Ground-state bootstrap of a double well coupled to three harmonic modes

On the whole of ℝ⁴, with ħ = 1, H = ½(p_x² + p_y² + p_z² + p_w²) + V and
  V = 0.25(x² − 1)² + (y − x)² + 0.25(z − x²/4)² + (w − z)².
Bound the ground energy E₀ on both sides.

Bounds, including derived ones, are rounded outwards (lower ones down, upper ones up). Widths and growth factors come from the printed numbers, and keep two significant digits.

Expanded, V = 0.265625x⁴ − 0.125x²z + 0.5x² − 2xy + y² + 1.25z² − 2zw + w² + 0.25. The ground state is invariant under (x, y) → (−x, −y). The partial derivatives of V are
  V_x = 1.0625x³ − 0.25xz + x − 2y
  V_y = −2x + 2y
  V_z = −0.125x² + 2.5z − 2w
  V_w = −2z + 2w
Stationarity, ⟨[H, O]⟩ = 0, gives
  O = xp_x: ⟨p_x²⟩ = (17⟨x⁴⟩ − 4⟨x²z⟩ + 16⟨x²⟩ − 32⟨xy⟩)/16
  O = yp_y: ⟨p_y²⟩ = −2⟨xy⟩ + 2⟨y²⟩
  O = zp_z: ⟨p_z²⟩ = −0.125⟨x²z⟩ + 2.5⟨z²⟩ − 2⟨zw⟩
  O = wp_w: ⟨p_w²⟩ = −2⟨zw⟩ + 2⟨w²⟩
  O = p_z: −0.125⟨x²⟩ + 2.5⟨z⟩ − 2⟨w⟩ = 0
  O = p_w: −2⟨z⟩ + 2⟨w⟩ = 0
So E₀ = ⟨ε⟩, with ε = 0.796875x⁴ − 0.3125x²z + x² − 4xy + 2y² + 2.5z² − 4zw + 2w² + 0.25.

Every state has ⟨O†O⟩ ≥ 0, and the ground state also has ⟨O†[H, O]⟩ ≥ 0, as O cannot lower its energy. For O = ∂_x + W, with a polynomial W, these are ⟨P⟩ ≥ 0 and ⟨N⟩ ≥ 0, where
  P = xV_x + W² − W_x, N = ½V_xx − 2WV_x + 0.5|∇W|², and likewise in the other variables.

From below:
  O = ∂_x + 1.2x − 0.9y: P₁ = 1.0625x⁴ − 0.25x²z + 2.44x² − 4.16xy + 0.81y² − 1.2
  O = ∂_y − 0.9x + 1.1y: P₂ = 0.81x² − 3.98xy + 3.21y² − 1.1
  O = ∂_z + 1.4z − 0.8w − 0.1x²: P₃ = 0.01x⁴ − 0.405x²z + 0.16x²w + 4.46z² − 4.24zw + 0.64w² − 1.4
  O = ∂_w − 0.8z + 1.2w − 0.1x²: P₄ = 0.01x⁴ + 0.16x²z − 0.24x²w + 0.64z² − 3.92zw + 3.44w² − 1.2
  ε − 0.482P₁ − 0.501P₂ − 0.488P₃ − 0.489P₄ + 0.071V_z + 0.05V_w = 0.27498x⁴ − 0.0726x²z + 0.03928x²w − 0.590765x² − 0.0009xy + 0.00137y² + 0.01056z² − 0.014zw + 0.00552w² + 0.0775z − 0.042w + 2.6495
This equals 2.32 + Σ vᵀGv, where the positive pivots of G's Gaussian elimination show that it is a sum of squares:
  v = (w, z, x², 1), G = [0.00552, −0.007, 0.01964, −0.021; −0.007, 0.01056, −0.0363, 0.03875; 0.01964, −0.0363, 0.27498, −0.2958325; −0.021, 0.03875, −0.2958325, 0.3295], pivots ≈ 0.0055, 0.0017, 0.13, 0.011
  v = (y, x), G = [0.00137, −0.00045; −0.00045, 0.0009], pivots ≈ 0.0014, 7.5×10⁻⁴
Hence E₀ ≥ 2.32.

Give weight 1 to x and weight 2 to y, z, w and each momentum. Both conditions, for all O up to a total weight, and stationarity, for products of two such O, form a semidefinite program in the moments. Its least and greatest ⟨H⟩ bound E₀, and its duals are checked exactly. The width between the bounds is relative to the zero-point energy, E₀ − min V ≈ 2.60.

constraints | free moments | lower | upper | width | seconds
⟨V⟩ with position moments only | 11 | 0 | none | — | 0.02
weight 2, without ⟨O†[H, O]⟩ ≥ 0 | 8 | 2.34 | none | — | 0.03
weight 2 (10 operators) | 8 | 2.34 | 2.75 | 0.16 | 0.06
weight 3 (18 operators) | 24 | 2.5892 | 2.657 | 0.026 | 0.1
weight 4 (54 operators) | 66 | 2.5967810 | 2.5967943 | 5.1×10⁻⁶ | 2
weight 5 (90 operators) | 176 | 2.59678601 | 2.59678627 | 1.0×10⁻⁷ | 19

Trial states give E₀ ≤ 3.08 (Hartree product) and E₀ ≤ 2.59678619 (20 oscillator states a variable). The bootstrap's upper bound passes the first at weight 2.

With constraints left out at weight 4, each bound's distance from the opposite end of the best interval, [2.59678601, 2.59678619], grows by the factor in brackets:

restriction | lower | upper
momenta appear in no product | 2.578 (×3600) | 2.74 (×17000)
⟨O†[H, O]⟩ ≥ 0 only to weight 3, stationarity kept | 2.5913 (×1100) | 2.654 (×6900)
⟨O†O⟩ only to weight 3 | 2.59664 (×28) | 2.5986 (×220)
no O of weight 4 acts on x | 2.5916 (×1000) | 2.639 (×5100)
no O of weight 4 acts on z | 2.59662 (×32) | 2.59776 (×120)

The same constraints bound other means. The further columns are uncertified.

mean of | certified at weight 4 | a loose optimum at weight 2, without ⟨O†[H, O]⟩ ≥ 0 | Hartree product state
z | [0.15144, 0.15146] | 0.28 | 0.088
w | [0.15144, 0.15146] | 0.28 | 0.088
x² | [0.60577, 0.60583] | 1.12 | 0.35
y² | [0.70480, 0.70486] | 1.18 | 0.35
z² | [0.61598, 0.61599] | 0.67 | 0.32
w² | [0.71351, 0.71352] | 0.76 | 0.36
xy | [0.41074, 0.41080] | 0.90 | 0 within 10⁻⁴
zw | [0.41956, 0.41958] | 0.47 | 0.0078
y²w² | [0.51111, 0.51116] | not fixed | 0.13

The covariance of x and y is in [0.41074, 0.41080], so they are correlated. The variance of w is at least 0.69, so the dipole sum rule makes its polarizability at least 4 × 0.69² ≥ 1.904. The harmonic approximation min V + ½Σω, with min V ≈ 0 and ω ≈ 0.47, 0.90, 2.06, 2.31, gives 2.87, which is provably too high.